# Onsager's bound, improved by the squares of the random-phase approximation: 3 electrons in 4 orbitals of BO²⁺ at 1.04 Å

BO²⁺, with its nuclei 1.04 Å apart along z. We keep 3 electrons in 4 localized ROHF/cc-pVDZ orbitals of the doublet, and freeze the other 8. Filled in the mean field: 1 = sp(O). Half filled: 2 = π(B–O). Empty: 3 = sp(B), 4 = π*(B–O).

H = Σ h_pq E_pq + ½ Σ (pq|rs) (E_pq E_rs − δ_qr E_ps), where E_pq = a†_p↑ a_q↑ + a†_p↓ a_q↓. It is defined by these rounded integrals, in millihartree, with h_pq = h_qp and (pq|rs) = (qp|rs) = (rs|pq). Any others are zero.
h11 = −3081, h22 = −2833, h33 = −1708, h44 = −1761, h13 = −69, h24 = 323
(11|11) = 918, (11|22) = 695, (11|33) = 288, (11|44) = 445, (22|22) = 741, (22|33) = 348, (22|44) = 498, (33|33) = 558, (33|44) = 444, (44|44) = 486
(12|12) = 54, (13|13) = 5, (14|14) = 29, (23|23) = 9, (24|24) = 111, (34|34) = 66
(11|13) = 44, (11|24) = −178, (22|13) = 25, (22|24) = −137, (33|13) = −10, (33|24) = 63, (44|13) = 1, (44|24) = 4
(12|14) = −33, (12|23) = −1, (12|34) = −3, (13|24) = −17, (14|23) = −5, (14|34) = −14, (23|34) = 22

Proved bounds are rounded outwards, the gaps between them come from the printed numbers, and a number after “at most” is rounded up. Means, estimates and other approximate numbers below are rounded one at a time, so a list of them can miss its exact total in the last digit, and one that shows as zero may just be small. The bounds and gains that are used to compare choices come from unrounded coefficients, so a proof with rounded ones can differ from them. Choices that are combined are tuned again together, so their gains do not simply add.

The aim is to bound the lowest energy E of 3 electrons from below, by writing H as nonnegative operators plus a one-electron operator. Write E12 for E_pq with p = 1 and q = 2, n1 = E11, T12 = E12 + E21 and |A|² = A†A.

## The repulsion as a sum of squares

Measure the densities from their mean-field values: δn1 = n1 − 2, δn2 = n2 − 1, δn3 = n3 and δn4 = n4. Let X_pq be δn_p for p = q and T_pq for p < q, and W = ½ Σ (pq|rs) X_pq X_rs, summed over p ≤ q and r ≤ s. Then H − W = Σ h_pq E_pq + J − S. Here J is the mean field's Hartree potential less its Hartree energy, and S = ½ Σ (pr|rq) E_pq is the self-interaction:
J = −3596.5 + 2531 n1 + 2131 n2 + 924 n3 + 1388 n4 + 113 T13 − 493 T24
S = 503 n1 + 457.5 n2 + 319 n3 + 346 n4 + 9.5 T13 − 72 T24

Completing the square in each X in turn (a Cholesky factorization) writes W as a sum of squares of Hermitian operators, whose weights are all positive: δn1 459, δn2 107, δn3 195, δn4 20, T12 27, T13 0.62, T14 4.4, T23 2.7, T24 9.7, T34 5.7. Dropping W, as Onsager did, leaves
H ≥ −3596.5 − 1053 n1 − 1159.5 n2 − 1103 n3 − 719 n4 + 34.5 T13 − 98 T24
A one-electron operator is least when the lowest eigenvectors of its matrix are filled with two electrons each. Its eigenvalues, rounded down, are −1180.4, −1120.7, −1035.4 and −698.2, so E ≥ −3596.5 − 2·1180.4 − 1120.7 = −7078. Here and below, weights and slacks are shown rounded, but the weights' signs and the bounds on the eigenvalues were checked in exact arithmetic.

## A trial state

H is small enough to diagonalize numerically, so we use the ground state and its energy to choose a short trial state, allowing up to seven configurations and 26 determinants in all. For an upper bound, mix these configurations, where |2↑00⟩ means a†_1↑ a†_1↓ a†_2↑ acting on the vacuum, and so on:
φ1 = |2↑00⟩
φ2 = |020↑⟩
φ3 = |0↑02⟩
The determinant |2↑00⟩ has the energy −2·3081 − 2833 + 918 + 2·695 − 54 = −6741. By the Slater–Condon rules, the lower triangle of ⟨φi|H + 6741|φj⟩ is
φ1: 0
φ2: 33, 940
φ3: 29, −190, 1757
Take ψ = 50 φ1 − 2 φ2 − φ3. Then ⟨ψ|H + 6741|ψ⟩ = −4743 and ⟨ψ|ψ⟩ = 2505, so E ≤ −6741 − 4743/2505 ≤ −6742.8.

## Where the slack is

Dropping W treats every X as if it could stay at zero. But in |2↑00⟩ a transition density T_ia, from an orbital i to an emptier orbital a, has ⟨T_ia²⟩ = n_i − n_a, so the loss should be near ½ Σ (n_i − n_a)(ia|ia) = 0.5·54 + 5 + 29 + 0.5·9 + 0.5·111 = 121. The bounds are in fact about 335.2 apart, of which ⟨W⟩ in ψ is 118.3, and 216.8 is the one-electron operator's mean in ψ above its minimum. Rounding accounts for the remaining 0.1.

## Squares that nearly vanish on the ground state

The de-excitation E_ia gives zero on the mean-field state, so a square built around it wastes little. With a little T_ia added, w E_ia + c T_ia = (w + c) E_ia + c E_ai has the form of an annihilation operator of the random-phase approximation. For any C = Σ c_pq X_pq and w > 0,
|w E_ia + C|²/w = w E_ai E_ia + ½ (T_ia C + C T_ia) + C²/w + ½ [E_ai − E_ia, C].
The two middle terms come out of W. The commutator is a one-electron operator, by [E_pq, E_rs] = δ_qr E_ps − δ_ps E_rq. The first term has to be paid for by the gap between the two orbitals' levels, which are the coefficients of n_i and n_a in the bound on H above. The operator E_ai E_ia is at most 2, and vanishes if a is empty or i is full, so for any split w = u + v with u, v ≥ 0,
2u (2 − n_i) + 2v n_a − w E_ai E_ia ≥ 0.
Subtracting this from H raises level i by 2u and lowers level a by 2v. For an estimate take C = c T_ia alone. It uses up the term ½ K T_ia² of W, where K = (ia|ia), when c + c²/w = K/2, and its commutator c (n_a − n_i) then gains c for each electron that i has more than a. The levels meet when 2w + 2c reaches their gap Δ, which gives c = KΔ/(2K + 2Δ).

| excitation i → a | K | Δ | c | w | estimated gain |
| --- | --- | --- | --- | --- | --- |
| 1 → 2 | 54 | −106.5 | none | none | none |
| 1 → 3 | 5 | −50 | none | none | none |
| 1 → 4 | 29 | 334 | 13.3 | 154 | 27 |
| 2 → 3 | 9 | 56.5 | 4 | 24 | 4 |
| 2 → 4 | 111 | 440.5 | 44 | 176 | 44 |

Excitations that share an orbital have to share its distance from the Fermi level, so begin with the best set that share none, leaving out any that gains under a tenth as much as the largest. That is 2 → 4 alone, for an estimated gain of 44. Once T_ia² is used up, W can stay positive only if its other terms with T_ia go too. So each further X_pq enters C with about (ia|pq)/(1 + 2c/w), less whatever any other squares already take of that coupling. Since all the levels have to fit around one Fermi level, we take w and its split into u and v from a numerical optimization of every coefficient, and then tune them to suit this rule for C.

For 2 → 4 take u = 3 and v = 90:
12 − 6 n2 + 180 n4 − 93 E42E24 ≥ 0
|93 E24 + C24|²/93 ≥ 0, with C24 = 39 T24 − 97 δn1 − 74 δn2 + 34 δn3 + 2 δn4 − 9 T13
½ [E42 − E24, C24] = −39 n2 + 39 n4 − 38 T24

Subtract all these nonnegative operators from H. An exact Cholesky factorization confirms that what remains of W is still a sum of squares. Its terms in the T_ia² are roughly
27 T12² + 1.6 T13² + 15 T14² + 4.5 T23² + 0.15 T24²
Dropping it leaves
H ≥ −3608.5 − 1053 n1 − 1114.5 n2 − 1103 n3 − 938 n4 + 34.5 T13 − 60 T24
Its eigenvalues, rounded down, are −1133, −1120.7, −1035.4 and −919.6, so E ≥ −3608.5 − 2·1133 − 1120.7 = −6995.2.

The lower bound is at most 252.4 below the upper bound. Evaluating each nonnegative part in ψ shows where that slack lies.

| part | slack |
| --- | --- |
| the bound on E42E24 | 6.4 |
| the square for 2 → 4 | 18.2 |
| what remains of W | 61.3 |
| the one-electron part | 166.5 |

## What to add next

- A square for another excitation takes its exchange integral out of W, but competes for the same gaps.
- Any sum q of the δn is an integer, so q(q + 1) ≥ 0 and q(q − 1) ≥ 0. Subtracting a multiple of the first spends some of W to lower those orbitals' levels, and of the second to raise them, which can leave more room for u and v.
- A leftover term in T_ia lets the one-electron part mix i and a without paying any repulsion. Centring the squares on another density adds that density's potential, which can cancel the term.

With every coefficient optimized numerically, the inequalities used so far would give about −6990.6. The table has a selection of candidates. The last column is how much each candidate would add to that, optimized in the same way (computed, not proved).

| candidate | evidence | gain |
| --- | --- | --- |
| a square for 1 → 2 | what remains of W's T12² term is 27 in ψ, and level 2 is now 62 below level 1 | 4.2 |
| a square for 1 → 3 | what remains of W's T13² term is 3 in ψ, and level 3 is now 50 below level 1 | 4.9 |
| a square for 1 → 4 | what remains of W's T14² term is 28 in ψ, and level 4 is now 115 above level 1 | 9.3 |
| a square for 2 → 3 | what remains of W's T23² term is 5 in ψ, and level 3 is now 12 above level 2 | 8.8 |
| a downward shift of level 1 | now at −1053 | 93.5 |
| a downward shift of level 2 | now at −1115 | 0.0 |
| an upward shift of level 2 | now at −1115 | 13.9 |
| an upward shift of level 3 | now at −1103 | 33.5 |
| new centres | T24 has the coefficient −60, and level 4 is now 177 above level 2 | 149.6 |

Go through the best candidates in order of gain, keeping each that still adds enough to those already kept, up to three now and two more in a second and last round. What counts as enough is set afresh in each round, from its best gain and the distance to the upper bound. Take new centres, for a bound of about −6841.0. We also tried a downward shift of level 1 and an upward shift of level 3, each on top of that, but the gains were only 5.1 and 3.4.

After that the others would add: a square for 1 → 2, 5.0; a square for 1 → 3, 15.5; a square for 1 → 4, 24.1; a square for 2 → 3, 3.9; a downward shift of level 1, 5.1; a downward shift of level 2, 0.0; an upward shift of level 2, 0.1; an upward shift of level 3, 3.4.

Take a square for 1 → 4 and a square for 1 → 3 as well, for a bound of about −6806.7.

## The improved proof

Start again from Onsager's form of H, with new weights and with operators D in place of the C. The weights are found as before, and the D follow the same rule as the C. With that rule and the rounding, the proof can fall short of the optimized bound.

For 2 → 4 take u = 0 and v = 143:
286 n4 − 143 E42E24 ≥ 0
|143 E24 + D24|²/143 ≥ 0, with D24 = 42.4 T24 − 108 δn1 − 84 δn2 + 39 δn3 + 3 δn4 − 8.2 T13
½ [E42 − E24, D24] = −42.4 n2 + 42.4 n4 − 43.5 T24

For 1 → 4 take u = 0 and v = 46:
92 n4 − 46 E41E14 ≥ 0
|46 E14 + D14|²/46 ≥ 0, with D14 = 11.5 T14 − 22 T12 − 3 T23 − 9 T34
½ [E41 − E14, D14] = −11.5 n1 + 11.5 n4 + 4.5 T13 − 11 T24

For 1 → 3 take u = 0 and v = 31:
62 n3 − 31 E31E13 ≥ 0
|31 E13 + D13|²/31 ≥ 0, with D13 = 1.9 T13 + 28 δn1 + 14 δn2 − 5 δn3 + δn4 − 3.5 T24
½ [E31 − E13, D13] = −1.9 n1 + 1.9 n3 + 16.5 T13

To recentre, replace each X by X − x in the D and in what remains of W, and each E_ia in its square by E_ia − x_ia/2. These squares stay nonnegative, and the commutators don't change. The x are tuned numerically along with the weights, and x_ia tends to have the opposite sign to the leftover coefficient of T_ia:
−0.28 for δn1, 0.22 for δn2, 0.02 for δn4, −0.14 for T13, 0.12 for T24
The old squares minus the new ones is linear in the X, and joins the one-electron part. It is Σ (pq|rs) x_pq (X_rs − ½ x_rs) + ½ Σ w x_ia (T_ia − ½ x_ia). That comes to
271.0517 − 122.76 n1 − 41.56 n2 + 13.76 n3 − 4.98 n4 − 11.71 T13 + 44.06 T24

Subtract all these nonnegative operators from H. An exact Cholesky factorization confirms that what remains of W is still a sum of squares. Its terms in the T_ia² are roughly
16 T12² + 0.013 T13² + 0.13 T14² + 4.3 T23² + 0.13 T24²
Dropping it leaves
H ≥ −3325.4483 − 1162.36 n1 − 1158.66 n2 − 1153.14 n3 − 1155.88 n4 + 1.79 T13 + 0.56 T24
Its eigenvalues, rounded down, are −1162.7, −1158.8, −1155.8 and −1152.9, so E ≥ −3325.4483 − 2·1162.7 − 1158.8 = −6809.6483.

The lower bound is at most 66.9 below the upper bound. Evaluating each nonnegative part in ψ shows where that slack lies.

| part | slack |
| --- | --- |
| the bound on E42E24 | 0.6 |
| the square for 2 → 4 | 18.5 |
| the bound on E41E14 | 0.1 |
| the square for 1 → 4 | 12.9 |
| the bound on E31E13 | 0.0 |
| the square for 1 → 3 | 2.6 |
| what remains of W | 31.2 |
| the one-electron part | 0.8 |
| rounding of the total and of the rows above | 0.2 |

## Result

So, rounding outwards, −6809.7 ≤ E ≤ −6742.8 is proved for this Hamiltonian. The window is 66.9 millihartree wide, against the 1.8 by which the upper bound lies below the mean-field determinant. Diagonalizing in floating point gives E ≈ −6743.3, which isn't part of the proof.

# The same method for 3 electrons in 4 orbitals of BO²⁺ at 1.35 Å

BO²⁺, with its nuclei 1.35 Å apart along z. We keep 3 electrons in 4 localized ROHF/cc-pVDZ orbitals of the doublet, and freeze the other 8. Filled in the mean field: 1 = sp(O). Half filled: 2 = p(O). Empty: 3 = sp(B), 4 = p(B).

H = Σ h_pq E_pq + ½ Σ (pq|rs) (E_pq E_rs − δ_qr E_ps), where E_pq = a†_p↑ a_q↑ + a†_p↓ a_q↓. It is defined by these rounded integrals, in millihartree, with h_pq = h_qp and (pq|rs) = (qp|rs) = (rs|pq). Any others are zero.
h11 = −3196, h22 = −2709, h33 = −1524, h44 = −1606, h13 = −139, h24 = 267
(11|11) = 896, (11|22) = 727, (11|33) = 253, (11|44) = 351, (22|22) = 765, (22|33) = 289, (22|44) = 400, (33|33) = 571, (33|44) = 440, (44|44) = 474
(12|12) = 109, (13|13) = 16, (14|14) = 24, (23|23) = 3, (24|24) = 72, (34|34) = 48
(11|13) = 87, (11|24) = −156, (22|13) = 56, (22|24) = −137, (33|13) = −32, (33|24) = 50, (44|13) = −9, (44|24) = 31
(12|14) = −45, (12|23) = 9, (12|34) = −4, (13|24) = −27, (14|23) = −6, (14|34) = −10, (23|34) = 8

The aim is to bound the lowest energy E of 3 electrons from below, by writing H as nonnegative operators plus a one-electron operator.

## The repulsion as a sum of squares

Measure the densities from their mean-field values: δn1 = n1 − 2, δn2 = n2 − 1, δn3 = n3 and δn4 = n4. Then H − W = Σ h_pq E_pq + J − S.
J = −3628.5 + 2519 n1 + 2219 n2 + 795 n3 + 1102 n4 + 230 T13 − 449 T24
S = 522.5 n1 + 474.5 n2 + 319 n3 + 309 n4 + 27 T13 − 71.5 T24

Completing the square in each X in turn (a Cholesky factorization) writes W as a sum of squares of Hermitian operators, whose weights are all positive: δn1 448, δn2 88, δn3 230, δn4 41, T12 55, T13 0.45, T14 2.7, T23 0.65, T24 2.6, T34 6.9. Dropping W, as Onsager did, leaves
H ≥ −3628.5 − 1199.5 n1 − 964.5 n2 − 1048 n3 − 813 n4 + 64 T13 − 110.5 T24
Its eigenvalues, rounded down, are −1223, −1024.6, −1022.8 and −754.8, so E ≥ −3628.5 − 2·1223 − 1024.6 = −7099.1.

## A trial state

H is small enough to diagonalize numerically, so we use the ground state and its energy to choose a short trial state, allowing up to seven configurations and 26 determinants in all. For an upper bound, mix these configurations, where |2↑00⟩ means a†_1↑ a†_1↓ a†_2↑ acting on the vacuum, and so on:
φ1 = |2↑00⟩
φ2 = |020↑⟩
φ3 = |↑0↓↑⟩ − |↓0↑↑⟩
φ4 = |0↑02⟩
The determinant |2↑00⟩ has the energy −2·3196 − 2709 + 896 + 2·727 − 109 = −6860. By the Slater–Condon rules, the lower triangle of ⟨φi|H + 6860|φj⟩ is
φ1: 0
φ2: 45, 1329
φ3: −48, 18, 3116
φ4: 24, −161, 10, 2141
Take ψ = 50 φ1 − 2 φ2 + φ3 − φ4. Then ⟨ψ|H + 6860|ψ⟩ = −6363 and ⟨ψ|ψ⟩ = 2507, so E ≤ −6860 − 6363/2507 ≤ −6862.5.

## Where the slack is

Dropping W treats every X as if it could stay at zero. But in |2↑00⟩ a transition density T_ia, from an orbital i to an emptier orbital a, has ⟨T_ia²⟩ = n_i − n_a, so the loss should be near ½ Σ (n_i − n_a)(ia|ia) = 0.5·109 + 16 + 24 + 0.5·3 + 0.5·72 = 132. The bounds are in fact about 236.6 apart, of which ⟨W⟩ in ψ is 127.7, and 108.8 is the one-electron operator's mean in ψ above its minimum. Rounding accounts for the remaining 0.1.

## Squares that nearly vanish on the ground state

| excitation i → a | K | Δ | c | w | estimated gain |
| --- | --- | --- | --- | --- | --- |
| 1 → 2 | 109 | 235 | 37.2 | 80 | 37 |
| 1 → 3 | 16 | 151.5 | 7 | 69 | 14 |
| 1 → 4 | 24 | 386.5 | 11.3 | 182 | 23 |
| 2 → 3 | 3 | −83.5 | none | none | none |
| 2 → 4 | 72 | 151.5 | 24.4 | 51 | 24 |

Excitations that share an orbital have to share its distance from the Fermi level, so begin with the best set that share none, leaving out any that gains under a tenth as much as the largest. That is 1 → 3 and 2 → 4, for an estimated gain of 38. Once T_ia² is used up, W can stay positive only if its other terms with T_ia go too. So each further X_pq enters C with about (ia|pq)/(1 + 2c/w), less whatever any other squares already take of that coupling.

For 1 → 3 take u = 33 and v = 0:
132 − 66 n1 − 33 E31E13 ≥ 0
|33 E13 + C13|²/33 ≥ 0, with C13 = 5.8 T13 + 50 δn1 + 28 δn2 − 19 δn3 − 3 δn4 − 9.3 T24
½ [E31 − E13, C13] = −5.8 n1 + 5.8 n3 + 34.5 T13

For 2 → 4 take u = 0 and v = 56:
112 n4 − 56 E42E24 ≥ 0
|56 E24 + C24|²/56 ≥ 0, with C24 = 23.4 T24 − 70 δn1 − 66 δn2 + 21 δn3 + 16 δn4 − 7.9 T13
½ [E42 − E24, C24] = −23.4 n2 + 23.4 n4 − 41 T24

Subtract all these nonnegative operators from H. An exact Cholesky factorization confirms that what remains of W is still a sum of squares. Its terms in the T_ia² are roughly
55 T12² + 0.066 T13² + 12 T14² + 1.5 T23² + 0.20 T24²
Dropping it leaves
H ≥ −3760.5 − 1127.7 n1 − 941.1 n2 − 1053.8 n3 − 948.4 n4 + 29.5 T13 − 69.5 T24
Its eigenvalues, rounded down, are −1138.1, −1043.5, −1014.4 and −875.2, so E ≥ −3760.5 − 2·1138.1 − 1043.5 = −7080.2.

The lower bound is at most 217.7 below the upper bound.

| part | slack |
| --- | --- |
| the bound on E31E13 | 0.3 |
| the square for 1 → 3 | 4.3 |
| the bound on E42E24 | 0.3 |
| the square for 2 → 4 | 11.5 |
| what remains of W | 77.2 |
| the one-electron part | 124.1 |

## What to add next

- The bound on E_ai E_ia is loose when both electrons have moved from i to a. Squares of pair operators can put that slack to use. A plain square leaves a loss of K − 2c = K²/(K + Δ), which is roughly twice the pair's true correlation energy, so they should win back about half of that.

With every coefficient optimized numerically, the inequalities used so far would give about −7069.2. The table has a selection of candidates. The last column is how much each candidate would add to that, optimized in the same way (computed, not proved).

| candidate | evidence | gain |
| --- | --- | --- |
| a square for 1 → 2 | what remains of W's T12² term is 55 in ψ, and level 2 is now 187 above level 1 | 55.5 |
| a square for 1 → 4 | what remains of W's T14² term is 23 in ψ, and level 4 is now 179 above level 1 | 21.4 |
| a square for 2 → 3 | what remains of W's T23² term is 2 in ψ, and level 3 is now 113 below level 2 | 0.2 |
| pair squares for 1 → 3 | ½ K²/(K + Δ) ≈ 0.8 | 1.0 |
| a downward shift of levels 1 and 3 | now at −1128 and −1054 | 0.0 |
| an upward shift of levels 1 and 3 | now at −1128 and −1054 | 42.7 |
| a downward shift of level 2 | now at −941 | 48.7 |
| an upward shift of level 4 | now at −948 | 0.0 |
| new centres | T24 has the coefficient −70, and level 4 is now 7 below level 2 | 104.6 |

Take new centres and a square for 1 → 2, for a bound of about −6927.9. We also tried a downward shift of level 2, an upward shift of levels 1 and 3 and a square for 1 → 4, each on top of the two taken, but the gains were only 1.6, 0.0 and 10.2.

After that the others would add: a square for 1 → 4, 10.2; a square for 2 → 3, 1.0; pair squares for 1 → 3, 1.7; a downward shift of levels 1 and 3, 0.0; an upward shift of levels 1 and 3, 0.0; a downward shift of level 2, 1.6; an upward shift of level 4, 1.0.

Take a square for 1 → 4 as well, for a bound of about −6917.7.

## The improved proof

Start again from Onsager's form of H, with new weights and with operators D in place of the C.

For 1 → 3 take u = 17 and v = 25:
68 − 34 n1 + 50 n3 − 42 E31E13 ≥ 0
|42 E13 + D13|²/42 ≥ 0, with D13 = 6 T13 + 53 δn1 + 30 δn2 − 20 δn3 − 4 δn4 − 9.5 T24
½ [E31 − E13, D13] = −6 n1 + 6 n3 + 36.5 T13

For 2 → 4 take u = 0 and v = 79:
158 n4 − 79 E42E24 ≥ 0
|79 E24 + D24|²/79 ≥ 0, with D24 = 25.5 T24 − 80 δn1 − 75 δn2 + 25 δn3 + 18 δn4 − 8.9 T13
½ [E42 − E24, D24] = −25.5 n2 + 25.5 n4 − 46.5 T24

For 1 → 2 take u = 83 and v = 0:
332 − 166 n1 − 83 E21E12 ≥ 0
|83 E12 + D12|²/83 ≥ 0, with D12 = 35 T12 − 14.4 T14 + 4 T23 − 5 T34
½ [E21 − E12, D12] = −35 n1 + 35 n2 − 2 T13 − 7.2 T24

For 1 → 4 take u = 0 and v = 37:
74 n4 − 37 E41E14 ≥ 0
|37 E14 + D14|²/37 ≥ 0, with D14 = 7.6 T14 − 12.9 T12 − 3 T23 − 8 T34
½ [E41 − E14, D14] = −7.6 n1 + 7.6 n4 + 4 T13 − 6.45 T24

To recentre, replace each X by X − x in the D and in what remains of W, and each E_ia in its square by E_ia − x_ia/2. The x are tuned numerically along with the weights, and x_ia tends to have the opposite sign to the leftover coefficient of T_ia:
−0.06 for δn1, −0.06 for δn2, 0.06 for δn3, 0.06 for δn4, −0.22 for T13, 0.2 for T24
The old squares minus the new ones is linear in the X, and joins the one-electron part. It is Σ (pq|rs) x_pq (X_rs − ½ x_rs) + ½ Σ w x_ia (T_ia − ½ x_ia). That comes to
295.2126 − 111.48 n1 − 87.9 n2 + 45.18 n3 + 17.96 n4 − 24.58 T13 + 50.68 T24

Subtract all these nonnegative operators from H. An exact Cholesky factorization confirms that what remains of W is still a sum of squares. Its terms in the T_ia² are roughly
0.24 T12² + 0.14 T13² + 0.34 T14² + 1.1 T23² + 0.12 T24²
Dropping it leaves
H ≥ −3733.2874 − 1062.38 n1 − 1061.9 n2 − 1058.82 n3 − 1060.14 n4 + 0.92 T13 + 0.33 T24
Its eigenvalues, rounded down, are −1062.7, −1062, −1060.1 and −1058.6, so E ≥ −3733.2874 − 2·1062.7 − 1062 = −6920.6874.

The lower bound is at most 58.2 below the upper bound.

| part | slack |
| --- | --- |
| the bound on E31E13 | 0.1 |
| the square for 1 → 3 | 8.2 |
| the bound on E42E24 | 0.4 |
| the square for 2 → 4 | 18.6 |
| the bound on E21E12 | 0.5 |
| the square for 1 → 2 | 18.3 |
| the bound on E41E14 | 0.1 |
| the square for 1 → 4 | 6.0 |
| what remains of W | 5.2 |
| the one-electron part | 0.7 |
| rounding of the total and of the rows above | 0.1 |

## Result

So, rounding outwards, −6920.7 ≤ E ≤ −6862.5 is proved for this Hamiltonian. The window is 58.2 millihartree wide, against the 2.5 by which the upper bound lies below the mean-field determinant. Diagonalizing in floating point gives E ≈ −6863.2, which isn't part of the proof.

# The same method for 3 electrons in 4 orbitals of BO²⁺ at 1.90 Å

BO²⁺, with its nuclei 1.90 Å apart along z. We keep 3 electrons in 4 localized ROHF/cc-pVDZ orbitals of the doublet, and freeze the other 8. Filled in the mean field: 1 = s(O). Half filled: 2 = py(O). Empty: 3 = pz(B), 4 = py(B). The exchange integrals (pq|pq) listed below are rounded up, to keep the repulsion positive.

H = Σ h_pq E_pq + ½ Σ (pq|rs) (E_pq E_rs − δ_qr E_ps), where E_pq = a†_p↑ a_q↑ + a†_p↓ a_q↓. It is defined by these rounded integrals, in millihartree, with h_pq = h_qp and (pq|rs) = (qp|rs) = (rs|pq). Any others are zero.
h11 = −3470, h22 = −2848, h33 = −1337, h44 = −1344, h13 = 121, h24 = 88
(11|11) = 823, (11|22) = 815, (11|33) = 258, (11|44) = 257, (22|22) = 874, (22|33) = 257, (22|44) = 259, (33|33) = 515, (33|44) = 441, (44|44) = 484
(12|12) = 166, (13|13) = 11, (14|14) = 3, (23|23) = 4, (24|24) = 8, (34|34) = 29
(11|13) = −65, (11|24) = −52, (22|13) = −65, (22|24) = −58, (33|13) = 19, (33|24) = 12, (44|13) = 14, (44|24) = 16
(12|14) = −16, (12|23) = −17, (12|34) = 6, (13|24) = 8, (14|23) = 2, (14|34) = 3, (23|34) = 1

The aim is to bound the lowest energy E of 3 electrons from below, by writing H as nonnegative operators plus a one-electron operator.

## The repulsion as a sum of squares

Measure the densities from their mean-field values: δn1 = n1 − 2, δn2 = n2 − 1, δn3 = n3 and δn4 = n4. Then H − W = Σ h_pq E_pq + J − S.
J = −3713 + 2461 n1 + 2504 n2 + 773 n3 + 773 n4 − 195 T13 − 162 T24
S = 501.5 n1 + 526 n2 + 279.5 n3 + 262 n4 − 30 T13 − 28.5 T24

Completing the square in each X in turn (a Cholesky factorization) writes W as a sum of squares of Hermitian operators, whose weights are all positive: δn1 412, δn2 33, δn3 217, δn4 52, T12 83, T13 1.1, T14 0.73, T23 1.1, T24 0.44, T34 9.9. Dropping W, as Onsager did, leaves
H ≥ −3713 − 1510.5 n1 − 870 n2 − 843.5 n3 − 833 n4 − 44 T13 − 45.5 T24
Its eigenvalues, rounded down, are −1513.4, −900.7, −840.7 and −802.4, so E ≥ −3713 − 2·1513.4 − 900.7 = −7640.5.

## A trial state

H is small enough to diagonalize numerically, so we use the ground state and its energy to choose a short trial state, allowing up to seven configurations and 26 determinants in all. For an upper bound, mix these configurations, where |2↑00⟩ means a†_1↑ a†_1↓ a†_2↑ acting on the vacuum, and so on:
φ1 = |2↑00⟩
φ2 = |↑↑↓0⟩ − 2|↑↓↑0⟩ + |↓↑↑0⟩
The determinant |2↑00⟩ has the energy −2·3470 − 2848 + 823 + 2·815 − 166 = −7501. By the Slater–Condon rules, the lower triangle of ⟨φi|H + 7501|φj⟩ is
φ1: 0
φ2: 51, 7500
Take ψ = 100 φ1 − φ2. Then ⟨ψ|H + 7501|ψ⟩ = −2700 and ⟨ψ|ψ⟩ = 10006, so E ≤ −7501 − 2700/10006 ≤ −7501.2.

## Where the slack is

Dropping W treats every X as if it could stay at zero. But in |2↑00⟩ a transition density T_ia, from an orbital i to an emptier orbital a, has ⟨T_ia²⟩ = n_i − n_a, so the loss should be near ½ Σ (n_i − n_a)(ia|ia) = 0.5·166 + 11 + 3 + 0.5·4 + 0.5·8 = 103. The bounds are in fact about 139.3 apart, of which ⟨W⟩ in ψ is 102.3, and 36.9 is the one-electron operator's mean in ψ above its minimum. Rounding accounts for the remaining 0.1.

## Squares that nearly vanish on the ground state

| excitation i → a | K | Δ | c | w | estimated gain |
| --- | --- | --- | --- | --- | --- |
| 1 → 2 | 166 | 640.5 | 66 | 254 | 66 |
| 1 → 3 | 11 | 667 | 5.4 | 328 | 11 |
| 1 → 4 | 3 | 677.5 | 1.5 | 337 | 3 |
| 2 → 3 | 4 | 26.5 | 1.7 | 12 | 2 |
| 2 → 4 | 8 | 37 | 3.3 | 15 | 3 |

Excitations that share an orbital have to share its distance from the Fermi level, so begin with the best set that share none, leaving out any that gains under a tenth as much as the largest. That is 1 → 2 alone, for an estimated gain of 66. Once T_ia² is used up, W can stay positive only if its other terms with T_ia go too. So each further X_pq enters C with about (ia|pq)/(1 + 2c/w), less whatever any other squares already take of that coupling.

For 1 → 2 take u = 150 and v = 0:
600 − 300 n1 − 150 E21E12 ≥ 0
|150 E12 + C12|²/150 ≥ 0, with C12 = 59.3 T12 − 9 T14 − 9 T23 + 3 T34
½ [E21 − E12, C12] = −59.3 n1 + 59.3 n2 + 4.5 T13 − 4.5 T24

Subtract all these nonnegative operators from H. An exact Cholesky factorization confirms that what remains of W is still a sum of squares. Its terms in the T_ia² are roughly
0.26 T12² + 5.5 T13² + 0.96 T14² + 1.5 T23² + 4.0 T24²
Dropping it leaves
H ≥ −4313 − 1151.2 n1 − 929.3 n2 − 843.5 n3 − 833 n4 − 48.5 T13 − 41 T24
Its eigenvalues, rounded down, are −1158.7, −944.4, −836.1 and −818, so E ≥ −4313 − 2·1158.7 − 944.4 = −7574.8.

The lower bound is at most 73.6 below the upper bound.

| part | slack |
| --- | --- |
| the bound on E21E12 | 0.0 |
| the square for 1 → 2 | 24.4 |
| what remains of W | 18.8 |
| the one-electron part | 30.3 |
| rounding of the total and of the rows above | 0.1 |

## What to add next

With every coefficient optimized numerically, the inequalities used so far would give about −7574.7. The table has a selection of candidates. The last column is how much each candidate would add to that, optimized in the same way (computed, not proved).

| candidate | evidence | gain |
| --- | --- | --- |
| a square for 1 → 3 | what remains of W's T13² term is 11 in ψ, and level 3 is now 308 above level 1 | 30.5 |
| a square for 1 → 4 | what remains of W's T14² term is 2 in ψ, and level 4 is now 318 above level 1 | 2.5 |
| a square for 2 → 3 | what remains of W's T23² term is 1 in ψ, and level 3 is now 86 above level 2 | 3.2 |
| a square for 2 → 4 | what remains of W's T24² term is 4 in ψ, and level 4 is now 96 above level 2 | 18.5 |
| a downward shift of level 1 | now at −1151 | 1.0 |
| a downward shift of level 2 | now at −929 | 2.1 |
| an upward shift of level 2 | now at −929 | 0.0 |
| an upward shift of level 3 | now at −844 | 1.7 |
| new centres | T24 has the coefficient −41, and level 4 is now 96 above level 2 | 13.3 |

Take a square for 1 → 3 and a square for 2 → 4, for a bound of about −7528.6. We also tried new centres on top of the two taken, but the gain was only 2.2.

After that the others would add: a square for 1 → 4, 2.1; a square for 2 → 3, 1.2; a downward shift of level 1, 0.5; a downward shift of level 2, 0.3; an upward shift of level 2, 0.0; an upward shift of level 3, 0.9; new centres, 2.2. None of these is much more than a tenth of the distance to the upper bound, so stop there.

## The improved proof

Start again from Onsager's form of H, with new weights and with operators D in place of the C.

For 1 → 2 take u = 180 and v = 0:
720 − 360 n1 − 180 E21E12 ≥ 0
|180 E12 + D12|²/180 ≥ 0, with D12 = 61.6 T12 − 9 T14 − 10 T23 + 4 T34
½ [E21 − E12, D12] = −61.6 n1 + 61.6 n2 + 5 T13 − 4.5 T24

For 1 → 3 take u = 29 and v = 42:
116 − 58 n1 + 84 n3 − 71 E31E13 ≥ 0
|71 E13 + D13|²/71 ≥ 0, with D13 = 5 T13 − 54 δn1 − 54 δn2 + 16 δn3 + 11 δn4 + 6 T24
½ [E31 − E13, D13] = −5 n1 + 5 n3 − 35 T13

For 2 → 4 take u = 0 and v = 21:
42 n4 − 21 E42E24 ≥ 0
|21 E24 + D24|²/21 ≥ 0, with D24 = 3 T24 − 33 δn1 − 38 δn2 + 7 δn3 + 11 δn4 + 0.9 T13
½ [E42 − E24, D24] = −3 n2 + 3 n4 − 24.5 T24

Subtract all these nonnegative operators from H. An exact Cholesky factorization confirms that what remains of W is still a sum of squares. Its terms in the T_ia² are roughly
0.32 T12² + 0.11 T13² + 1.1 T14² + 1.4 T23² + 0.064 T24²
Dropping it leaves
H ≥ −4549 − 1025.9 n1 − 928.6 n2 − 932.5 n3 − 878 n4 − 14 T13 − 16.5 T24
Its eigenvalues, rounded down, are −1028, −933.6, −930.5 and −873.1, so E ≥ −4549 − 2·1028 − 933.6 = −7538.6.

The lower bound is at most 37.4 below the upper bound.

| part | slack |
| --- | --- |
| the bound on E21E12 | 0.1 |
| the square for 1 → 2 | 21.8 |
| the bound on E31E13 | 0.1 |
| the square for 1 → 3 | 1.3 |
| the bound on E42E24 | 0.0 |
| the square for 2 → 4 | 0.6 |
| what remains of W | 4.3 |
| the one-electron part | 9.3 |
| rounding of the total and of the rows above | −0.1 |

## Result

So −7538.6 ≤ E ≤ −7501.2 is proved for this Hamiltonian. The window is 37.4 millihartree wide, against the 0.2 by which the upper bound lies below the mean-field determinant. Diagonalizing in floating point gives E ≈ −7501.6, which isn't part of the proof.